Ising model on the spinel cation lattice, with J₁, J₂, J₅ and J₅′

The infinite spinel cation lattice has sites (1,1,−3), (3,−1,−1) of type A and (0,0,0), (2,2,0), (2,0,2), (0,2,2) of type B, repeated with periods (4,4,0), (4,0,4) and (0,4,4), with metric R² = x² + y² + z². Each site has a spin σ = ±1, and H = Σ J σᵢσⱼ, counting each pair once, with couplings labelled by symmetry class.

class | R² | example | pairs per site
1 | 8 | (0,0,0) to (2,2,0), B–B | 2
2 | 11 | (−3,1,1) to (0,0,0), A–B | 4
5 | 27 | (5,1,1) to (0,0,0), A–B | 4
5′ | 27 | (3,3,3) to (0,0,0), A–B, Δz = ±3 | 4/3

Bound the ground-state energy per site, E₀, for (J₁, J₂, J₅, J₅′) = (5, −4, −3, −3), (−3, −2, 3, 3), (5, 1, −1, 2), (8, 1, 3, 3) and (8, −3, 1, −5).

With spatial averages C = ⟨σᵢσⱼ⟩, the energy per site is E = 2J₁C₁ + 4J₂C₂ + 4J₅C₅ + (4/3)J₅′C₅′. An inequality that holds in every state of a small cluster can be averaged over all the cluster's symmetry images. That makes it a linear constraint on these moments in any configuration, periodic or not. Below, a, b, c, … are the values on a cluster's sites, in order, and brackets give the classes of their pairs. Each step adds a constraint that the last optimum violates, and minimizes E again. The steps were picked from a wider search, with the final certificate known.

For (5, −4, −3, −3), E = 10C₁ − 16C₂ − 12C₅ − 4C₅′. Term by term, E ≥ −42 at the moments (C₁, C₂, C₅, C₅′) = (−1, 1, 1, 1).
On the triangle a (0,0,0), b (−3,1,1), c (0,2,2) [ac in class 1; ab, bc in 2], ⟨(a−b+c)²⟩ = 3 + 2C₁ − 4C₂ ≥ 1, as the sum is odd, so L₁ = 1 + C₁ − 2C₂ ≥ 0. It was −2 at the last optimum; now linear programming gives E ≥ −26 at (−1, 0, 1, 1).
On the triangle a (0,0,0), b (5,1,1), c (0,2,2) [ac in 1; ab, bc in 5], (a−b+c)² ≥ 1 gives L₂ = 1 + C₁ − 2C₅ ≥ 0. It was −2; now E ≥ −22 at (1, 1, 1, 1).
The certificate is E + 22 = 8L₁ + 2L₂ + 8(1 − C₅) + 4(1 − C₅′), in which no term is negative. From above, a search of periodic cells suggests σ = +1 everywhere. Per cell 0 of 12, 0 of 24, 0 of 24 and 0 of 8 pairs are antiparallel, which matches the optimum, so E₀ = −22.
Relative to the ordering energy (a uniformly random configuration’s energy minus this one’s), 22, the gap went 91%, 18%, 0, and dropping one constraint reopens it to 36% (L₁) or 18% (L₂). For general couplings the multipliers are −2J₂ on L₁, 2J₁ + 2J₂ on L₂, −4J₁ − 4J₂ − 4J₅ on (1 − C₅) and −4J₅′/3 on (1 − C₅′). Varying J₅′ alone, the proof holds for J₅′ ≤ 0.

For (−3, −2, 3, 3), E = −6C₁ − 8C₂ + 12C₅ + 4C₅′. With L₁ and L₂, E ≥ −30 at (1, 1, −1, −1).
On (0,0,0), (2,2,0), (−3,1,1) [ab in 1; ac in 2; bc in 5], (b+c−a)² ≥ 1 gives L₃ = 1 − C₁ − C₂ + C₅ ≥ 0. It was −2; now E ≥ −50/3 at (−1/3, 1/3, −1, −1).
On the sites of L₂, (a+b+c)² ≥ 1 gives L₄ = 1 + C₁ + 2C₅ ≥ 0. It was −4/3; now E ≥ −14 at (1, −1, −1, −1).
The certificate is E + 14 = 8L₃ + 2L₄ + 4(1 + C₅′). Take σ = +1 on type A and σ = −1 on type B. Per cell 0 of 12, 24 of 24, 24 of 24 and 8 of 8 pairs are antiparallel, which matches the optimum, so E₀ = −14.
Relative to the ordering energy, 14, the gap went 114%, 19%, 0, and dropping one constraint reopens it to 114% (L₃) or 19% (L₄). For general couplings the multipliers are −4J₂ on L₃, 2J₁ − 4J₂ on L₄, 12J₂ + 4J₅ − 4J₁ on (1 + C₅) and 4J₅′/3 on (1 + C₅′). Varying J₅ alone, the proof holds for J₅ ≥ 3.

For (5, 1, −1, 2), E = 10C₁ + 4C₂ − 4C₅ + (8/3)C₅′. With L₁ to L₄, E ≥ −50/3 at (−1, −1, 0, −1).
On (0,0,0), (2,2,0), (2,0,2) [all pairs in class 1], (a+b+c)² ≥ 1 gives L₅ = 1 + 3C₁ ≥ 0. It was −2; now E ≥ −34/3 at (−1/3, −1, 1/3, −1).
On (0,0,0), (2,2,0), (−1,−1,3) [ab in 1; ac in 2; bc in 5′], (a+b+c)² ≥ 1 gives L₆ = 1 + C₁ + C₂ + C₅′ ≥ 0. It was −4/3; now E ≥ −70/9 at (−1/3, −1, 1/3, 1/3).
On the sites of L₁, (a+b+c)² ≥ 1 gives L₇ = 1 + C₁ + 2C₂ ≥ 0. It was −4/3; now E ≥ −62/9 at (−1/3, −1/3, 1/3, −1/3).
On a (3,−1,−1), b (0,0,0), c (2,2,0), d (2,0,2), e (0,2,2) [bc, bd, be, cd, ce, de in 1; ab, ac, ad in 2; ae in 5′], ⟨(a+b+c+d+e)²⟩ = 5 + 12C₁ + 6C₂ + 2C₅′ ≥ 1, so L₈ = 2 + 6C₁ + 3C₂ + C₅′ ≥ 0. It was −4/3; now E ≥ −6 at (−1/3, 1/3, 1/3, −1).
On a (0,0,0), b (2,2,0), c (−3,1,1), d (2,0,2), e (0,2,2) [ab, ad, ae, bd, be, de in 1; ac, ce in 2; bc, cd in 5], ⟨(a+b−c+d+e)²⟩ = 5 + 12C₁ − 4C₂ − 4C₅ ≥ 1, so L₉ = 1 + 3C₁ − C₂ − C₅ ≥ 0. It was −2/3; now E ≥ −86/15 at (−1/5, 0, 2/5, −4/5).
On a (1,1,−3), b (0,−2,−2), c (−2,0,−2), d (−2,−2,0), e (0,0,0), f (2,2,0), g (1,−3,1), k (−3,1,1), l (2,0,2), m (0,2,2), add these lines, whose means follow the arrows:
  2(fl + fm + lm) + bc + bd + be + cd + ce + de + ef + el + em → 15C₁
  −(af + gl + km) → −3C₂
  −(al + am + fg + fk + gm + kl) → −6C₅
  ad + bk + cg → 3C₅′
Over 2¹⁰ states the least sum is −7, so L₁₀ = 7 + 15C₁ − 3C₂ − 6C₅ + 3C₅′ ≥ 0. It was −4/5; now E ≥ −17/3 at (−1/6, −1/12, 5/12, −3/4).
The certificate is E + 17/3 = (7/4)L₂ + (3/2)L₆ + (11/12)L₈ + (1/12)L₁₀. Take σ = −1 only at (3,3,−5), (−2,2,−4), (0,4,−4), (1,1,−3), (0,0,0), (1,5,1), (2,0,2), (0,2,2), (0,−2,6), (−2,0,6), (−1,3,7), (2,2,8), with periods (4,4,0), (4,−4,0), (0,0,16) (24-site cell). Per cell 28 of 48, 52 of 96, 28 of 96 and 28 of 32 pairs are antiparallel, which matches the optimum, so E₀ = −17/3.
Relative to the ordering energy, 17/3, the gap went 194%, 100%, 37%, 22%, 5.9%, 1.2%, 0, and dropping one constraint reopens it to 32% (L₂), 5.9% (L₆), 22% (L₈) or 1.2% (L₁₀). The simpler choice of σ = +1 only where 5x − 3y + z ≡ 1, 7, 12, 20 mod 24 (18-site cell) has moments (−1/3, 2/9, −2/9, −2/3), so the certificate's nonzero terms are L₂ = 10/9, L₆ = 2/9 and L₁₀ = 2/3, and it lies (7/4)·(10/9) + (3/2)·(2/9) + (1/12)·(2/3) = 7/3 above the lower bound.

For (8, 1, 3, 3), E = 16C₁ + 4C₂ + 12C₅ + 4C₅′. With L₁ to L₁₀, E ≥ −12 at (−1/3, 1/3, −1/3, −1).
On (0,0,0), (5,1,1), (3,3,3) [bc in a further class 3, with R² = 12; ab in 5; ac in 5′], (a+b+c)² ≥ 1 gives 1 + C₅ + C₅′ + C₃ ≥ 0. On (3,−1,−1), (0,0,0), (3,3,3) [ab in 2; bc in 5′; ac in a further class 6, with R² = 32], (b+c−a)² ≥ 1 gives 1 − C₂ + C₅′ − C₆ ≥ 0. On the centred tetrahedron a (5,−3,−3), b (1,1,−3), c (3,−1,−1), d (1,−3,1), e (5,1,1) [ac, bc, cd, ce in 3; ab, ad, ae, bd, be, de in 6], ⟨(a+b−c+d+e)²⟩ = 5 − 8C₃ + 12C₆ ≥ 1, so 1 − 2C₃ + 3C₆ ≥ 0. Adding these three with weights 2, 3 and 1 cancels C₃ and C₆ and leaves L₁₁ = 6 − 3C₂ + 2C₅ + 5C₅′ ≥ 0. It was −2/3; now E ≥ −82/7 at (−2/7, 3/14, −5/14, −13/14).
On (3,−1,−1), (0,0,0), (3,3,3) [ab in 2; bc in 5′; ac in 6], (b+c−a)² ≥ 1 gives 1 − C₂ + C₅′ − C₆ ≥ 0. On the centred tetrahedron a (5,−3,−3), b (1,1,−3), c (3,−1,−1), d (1,−3,1), e (5,1,1) [ac, bc, cd, ce in 3; ab, ad, ae, bd, be, de in 6], ⟨(a+b−c+d+e)²⟩ = 5 − 8C₃ + 12C₆ ≥ 1, so 1 − 2C₃ + 3C₆ ≥ 0. On a (−1,3,−1), b (0,0,0), c (2,2,0), d (−3,1,1), e (2,0,2), f (0,2,2) [bc, be, bf, ce, cf, ef in 1; ab, ac, af, bd, df in 2; ad in 3; cd, de in 5; ae in 5′], ⟨(a+b+c+d+2e+f)²⟩ = 9 + 18C₁ + 10C₂ + 6C₅ + 4C₅′ + 2C₃ ≥ 1, so 4 + 9C₁ + 5C₂ + 3C₅ + 2C₅′ + C₃ ≥ 0. Adding these three with weights 3, 1 and 2 cancels C₃ and C₆ and leaves L₁₂ = 12 + 18C₁ + 7C₂ + 6C₅ + 7C₅′ ≥ 0. It was −2/7; now E ≥ −244/21 at (−1/3, 2/7, −1/3, −6/7).
On the sites of L₉, ⟨(a+b+c+d+e)²⟩ = 5 + 12C₁ + 4C₂ + 4C₅ ≥ 1, so L₁₃ = 1 + 3C₁ + C₂ + C₅ ≥ 0. It was −1/21; now E ≥ −336/29 at (−9/29, 8/29, −10/29, −26/29).
The certificate is E + 336/29 = (110/29)L₄ + (5/29)L₁₁ + (13/29)L₁₂ + (40/29)L₁₃. Take σ = −1 only where x − y + z ≡ 3, 4, 5 mod 8 (6-site cell). Per cell 6 of 12, 18 of 24, 18 of 24 and 6 of 8 pairs are antiparallel, and the moments are (0, −1/2, −1/2, −1/2), so −336/29 ≤ E₀ ≤ −10. The gap, (5/29)·4 + (13/29)·2 = 46/29, comes from L₁₁ = 4 and L₁₂ = 2. The search did not close it.
Relative to the ordering energy, 10, the gap went 20%, 17%, 16%, 16%, and dropping one constraint widens it to 53% (L₄) or 17% (L₁₂). Dropping another loses only 0.33% (L₁₁) or 0.33% (L₁₃) of that energy.

For (8, −3, 1, −5), E = 16C₁ − 12C₂ + 4C₅ − (20/3)C₅′. With L₁ to L₁₃, E ≥ −52/3 at (−1/3, 1/3, −1/3, 1).
On the sites of L₆, (a+b−c)² ≥ 1 gives L₁₄ = 1 + C₁ − C₂ − C₅′ ≥ 0. It was −2/3; now E ≥ −116/9 at (−1/3, 1/3, −1/3, 1/3).
On the sites of L₈, ⟨(b+c+d+e−a)²⟩ = 5 + 12C₁ − 6C₂ − 2C₅′ ≥ 1, so L₁₅ = 2 + 6C₁ − 3C₂ − C₅′ ≥ 0. It was −4/3; now E ≥ −34/3 at (0, 1/2, −1/2, 1/2).
On a (−2,0,−2), b (−2,−2,0), c (0,0,0), d (2,2,0), e (1,−3,1), f (2,0,2) [ab, ac, bc, cd, cf, df in 1; be, ce, ef in 2; ad, bf in a further class 4, with R² = 24; de in 5; ae in 5′; af, bd in a further class 6″, with R² = 32], ⟨(a+b+c−d−2e+f)²⟩ = 9 + 4C₁ − 12C₂ + 4C₅ − 4C₅′ ≥ 1, so L₁₆ = 2 + C₁ − 3C₂ + C₅ − C₅′ ≥ 0. It was −1/2; now E ≥ −356/33 at (−1/11, 3/11, −5/11, 7/11).
On a cluster of 10 sites, optimized weights (not listed), checked on all 2¹⁰ states, give L₁₇ = 32 + 52C₁ − 43C₂ + 6C₅ − 23C₅′ ≥ 0. It was −20/11; now E ≥ −31/3 at (−1/6, 1/12, −5/12, 3/4).
The certificate is E + 31/3 = (5/4)L₄ + (3/4)L₁₄ + (1/6)L₁₅ + (1/4)L₁₇. Take σ = −1 only at (0,2,−6), (−2,2,−4), (0,4,−4), (1,1,−3), (−1,3,−1), (0,0,0), (2,2,0), (0,2,2), (3,3,3), (0,−2,6), (−2,0,6), (1,5,9), with periods (4,4,0), (4,−4,0), (0,0,16) (24-site cell). Per cell 28 of 48, 44 of 96, 68 of 96 and 4 of 32 pairs are antiparallel, which matches the optimum, so E₀ = −31/3.
Relative to the ordering energy, 31/3, the gap went 68%, 25%, 9.7%, 4.4%, 0, and dropping one constraint reopens it to 8.5% (L₄), 0.63% (L₁₄), 0.17% (L₁₅) or 4.4% (L₁₇). As C₁ = −1/6 + (1/8)L₄ + (13/24)L₁₄ + (5/12)L₁₅ − (1/24)L₁₇, any configuration within ε of E₀ has −1/6 − (1/6)ε ≤ C₁ ≤ −1/6 + (5/2)ε.

The searches whose results were kept took 1 s.